Binary alloy on the pyrochlore lattice, with V₁, V₂, V₃, W₁ and W₂

The infinite pyrochlore lattice has sites (0,0,0), (1,1,0), (1,0,1), (0,1,1), repeated with periods (2,2,0), (2,0,2) and (0,2,2), with metric R² = x² + y² + z². Each site has an occupation n = 0 or 1, and H = Σ V nᵢnⱼ + Σ W nᵢnⱼnₖ, counting each pair once, with couplings labelled by symmetry class. A solute atom has n = 1, and a host atom n = 0. W₁ acts on every image of the equilateral triangle (0,0,0), (1,1,0), (1,0,1) (2 per site). W₂ acts on every image of the triangle (−1,−1,0), (0,0,0), (1,0,1) (6 per site).

class | R² | example | pairs per site
1 | 2 | (0,0,0) to (1,1,0) | 3
2 | 6 | (0,0,0) to (2,−1,1) | 6
3 | 8 | (0,0,0) to (−2,2,0), no site at its midpoint | 3

Bound the least energy per site E₀ at each concentration θ from 0 to 1/2, for (V₁, V₂, V₃, W₁, W₂) = (−3, 2, 1, 1, 1).

With spatial averages θ = ⟨n⟩, P = ⟨nᵢnⱼ⟩ and T = ⟨nᵢnⱼnₖ⟩, the energy per site is E = 3V₁P₁ + 6V₂P₂ + 3V₃P₃ + 2W₁T₁ + 6W₂T₂. An inequality that holds in every state of a small cluster can be averaged over all the cluster's symmetry images. That makes it a linear constraint on these moments in any configuration, periodic or not. Below, a, b, c, … are the values on a cluster's sites, in order, and brackets give the classes of their pairs. Coexisting domains of two structures attain the chord between their points (θ, E). Kanamori's method proves a chord to be E₀ by writing E minus the chord as a sum of nonnegative terms.

For (−3, 2, 1, 1, 1), E = −9P₁ + 12P₂ + 3P₃ + 2T₁ + 6T₂. A search of periodic cells suggests these structures, with moments (θ, P₁, P₂, P₃, T₁, T₂):
I: the pure host; (0, 0, 0, 0, 0, 0); E = 0
II: solute atoms only at (0,0,0), (1,1,0), (1,0,1), (0,1,1), with periods (4,0,0), (0,4,0), (0,0,4) (16-site cell, space group P-43m); (1/4, 1/8, 0, 0, 1/8, 0); E = −7/8
III: solute atoms only where z ≡ 0 mod 3 (12-site cell, space group I4₁/amd); (1/3, 1/9, 0, 1/9, 0, 0); E = −2/3
IV: solute atoms only where 3x − z ≡ 0, 1, 7, 8 mod 10 (20-site cell, space group I4₁/a); (2/5, 1/5, 1/15, 2/15, 1/5, 0); E = −1/5
V: solute atoms only where y ≡ 0, 1 mod 4 (8-site cell, space group P-4m2); (1/2, 1/3, 1/6, 1/6, 1/4, 1/6); E = 1

On the triangle a (−1,−1,0), b (0,0,0), c (1,0,1) [ab, bc in class 1; ac in 2], the integer N = a−b+c has ⟨N⟩ = θ and ⟨N²⟩ = 3θ − 4P₁ + 2P₂, so N(N−1) ≥ 0 gives L₁ = θ − 2P₁ + P₂ ≥ 0.
On the tetrahedron a (−1,−1,0), b (0,0,0), c (1,0,1), d (0,1,1) [ab, bc, bd in class 1; abc, abd in T₂; bcd in T₁], L₂ = ⟨abcd + b(1−a)(1−c)(1−d)⟩ = θ − 3P₁ + T₁ + 2T₂ ≥ 0.
Chord I–II is exact, as E + (7/2)θ = (3/2)L₁ + 2L₂ + (21/2)P₂ + 3P₃ + 2T₂ ≥ 0.
On the tetrahedron a (4,0,0), b (2,2,0), c (1,0,1), d (3,1,2) [ad, bc, bd, cd in 2; ab in 3; ac in a further class 4, with R² = 10], N = a+b+c+d has ⟨N⟩ = 4θ and ⟨N²⟩ = 4θ + 8P₂ + 2P₃ + 2P₄, so (N−1)(N−2) ≥ 0 gives 1 − 4θ + 4P₂ + P₃ + P₄ ≥ 0. On the tetrahedron a (3,0,−1), b (0,0,0), c (1,1,0), d (3,2,1) [bc in 1; ac, cd in 2; ad in 3; ab in 4; bd in a further class 5, with R² = 14], N = a−b+c+d has ⟨N⟩ = 2θ and ⟨N²⟩ = 4θ − 2P₁ + 4P₂ + 2P₃ − 2P₄ − 2P₅, so N(N−1) ≥ 0 gives θ − P₁ + 2P₂ + P₃ − P₄ − P₅ ≥ 0. On the tetrahedron a (0,0,0), b (2,3,1), c (3,1,2), d (1,2,3) [bc, bd, cd in 2; ab, ac, ad in 5], N = a+b+c+d has ⟨N⟩ = 4θ and ⟨N²⟩ = 4θ + 6P₂ + 6P₅, so (N−1)(N−2) ≥ 0 gives 1 − 4θ + 3P₂ + 3P₅ ≥ 0. Adding these three with weights 3, 3 and 1 cancels P₄ and P₅ and leaves L₃ = 4 − 13θ − 3P₁ + 21P₂ + 6P₃ ≥ 0.
Chord II–III is not proved: E − ((5/2)θ − 48/29) = (51/58)L₁ + 2L₂ + (12/29)L₃ + (141/58)P₂ + (15/29)P₃ + 2T₂ ≥ 0 falls 9/58 short, at moments (8/29, 4/29, 0, 0, 4/29, 0) for which no structure was found.
On (2,2,0), (1,0,1), (3,1,2) [all pairs in class 2], (a+b+c−1)(a+b+c−2) ≥ 0 gives L₄ = 1 − 3θ + 3P₂ ≥ 0.
On a (1,1,0), b (2,2,0), c (1,0,1), d (0,1,1), e (3,2,1), f (2,0,2), g (0,2,2), add these lines, whose means follow the arrows:
  2d − (e + f + g) → −θ
  −(ab + ac + cd + dg) − 2ad → −6P₁
  2ae + af + ag + ef − df → 4P₂
  fg → P₃
  eg − de → 0, in class 4
  acd → T₁
  abc + abd + cdf + cdg − abe → 3T₂
Over 2⁷ states the least sum is −1, so L₅ = 1 − θ − 6P₁ + 4P₂ + P₃ + T₁ + 3T₂ ≥ 0.
On the sites of L₅, add:
  2d + b − (a + e + f + g) → −θ
  −(ab + be + cd + dg) − 2ad → −6P₁
  2(ae + af + ef) + ag − df → 6P₂
  fg − bf → 0, in class 3
  eg − de → 0, in class 4
  acd → T₁
  abd + adg + cdf + cdg → 4T₂
Over 2⁷ states the least sum is −1, so L₆ = 1 − θ − 6P₁ + 6P₂ + T₁ + 4T₂ ≥ 0.
On the tetrahedron a (4,0,0), b (2,2,0), c (1,0,1), d (3,1,2) [ad, bc, bd, cd in 2; ab in 3; ac in 4], N = a+b+c+d has ⟨N⟩ = 4θ and ⟨N²⟩ = 4θ + 8P₂ + 2P₃ + 2P₄, so (N−1)(N−2) ≥ 0 gives 1 − 4θ + 4P₂ + P₃ + P₄ ≥ 0. On the tetrahedron a (4,0,0), b (2,2,0), c (0,1,1), d (2,0,2) [bc, cd in 2; ab, ad, bd in 3; ac in a further class 7, with R² = 18], N = a+b+c+d has ⟨N⟩ = 4θ and ⟨N²⟩ = 4θ + 4P₂ + 6P₃ + 2P₇, so (N−1)(N−2) ≥ 0 gives 1 − 4θ + 2P₂ + 3P₃ + P₇ ≥ 0. On the tetrahedron a (0,−1,−1), b (4,0,0), c (1,1,0), d (1,0,1) [cd in 1; ac, ad in 2; bc, bd in 4; ab in 7], N = a−b+c+d has ⟨N⟩ = 2θ and ⟨N²⟩ = 4θ + 2P₁ + 4P₂ − 4P₄ − 2P₇, so N(N−1) ≥ 0 gives θ + P₁ + 2P₂ − 2P₄ − P₇ ≥ 0. Adding these three with weights 2, 1 and 1 cancels P₄ and P₇ and leaves L₇ = 3 − 11θ + P₁ + 12P₂ + 5P₃ ≥ 0.
Chord III–IV is not proved: E − (7θ − 115/37) = (32/37)L₂ + (28/37)L₄ + (36/37)L₅ + (6/37)L₆ + (15/37)L₇ + (26/37)T₂ ≥ 0 falls 4/37 short, at moments (14/37, 19/111, 5/111, 10/111, 5/37, 0) for which no structure was found.
On a (1,1,0), b (2,2,0), c (1,0,1), d (0,1,1), e (2,0,2), f (0,2,2), add:
  a + c + d − (b + e + f) → 0
  −(ab + ce + df) − 2(ac + ad + cd) → −9P₁
  be + bf + ef → 3P₃
  2acd → 2T₁
  abc + abd + ace + adf + cde + cdf → 6T₂
Over 2⁶ states the least sum is −1, so L₈ = 1 − 9P₁ + 3P₃ + 2T₁ + 6T₂ ≥ 0.
Chord IV–V is exact, as E − (12θ − 5) = 4L₄ + L₈ ≥ 0.

The formation energies E − 14θ are −35/8 (II), −16/3 (III), −29/5 (IV) and −6 (V). A linear program at fixed θ also bounds E₀, starting from the range that the one-site moment leaves each term alone (Fréchet's inequalities). The table gives its bound at the θ of II, III, IV and V as larger clusters are admitted, and the worst gap there, relative to the 209/125 by which IV beats a random arrangement with the same θ, which has E = 184/125.

θ | 1/4 | 1/3 | 2/5 | 1/2 | gap
each term alone (Fréchet) | −9/4 | −3 | −18/5 | −9/2 | 329%
plus L on ≤ 3 sites | −9/8 | −3/2 | −13/10 | −1 | 120%
plus L on ≤ 4 sites | −7/8 | −3/4 | −9/20 | 1/10 | 54%
plus L on ≤ 6 sites | −7/8 | −3/4 | −1/5 | 1 | 5.0%
plus L on ≤ 7 sites | −7/8 | −19/27 | −1/5 | 1 | 2.2%

The searches whose results were kept took 0.7 s, with candidate clusters and inequalities already listed.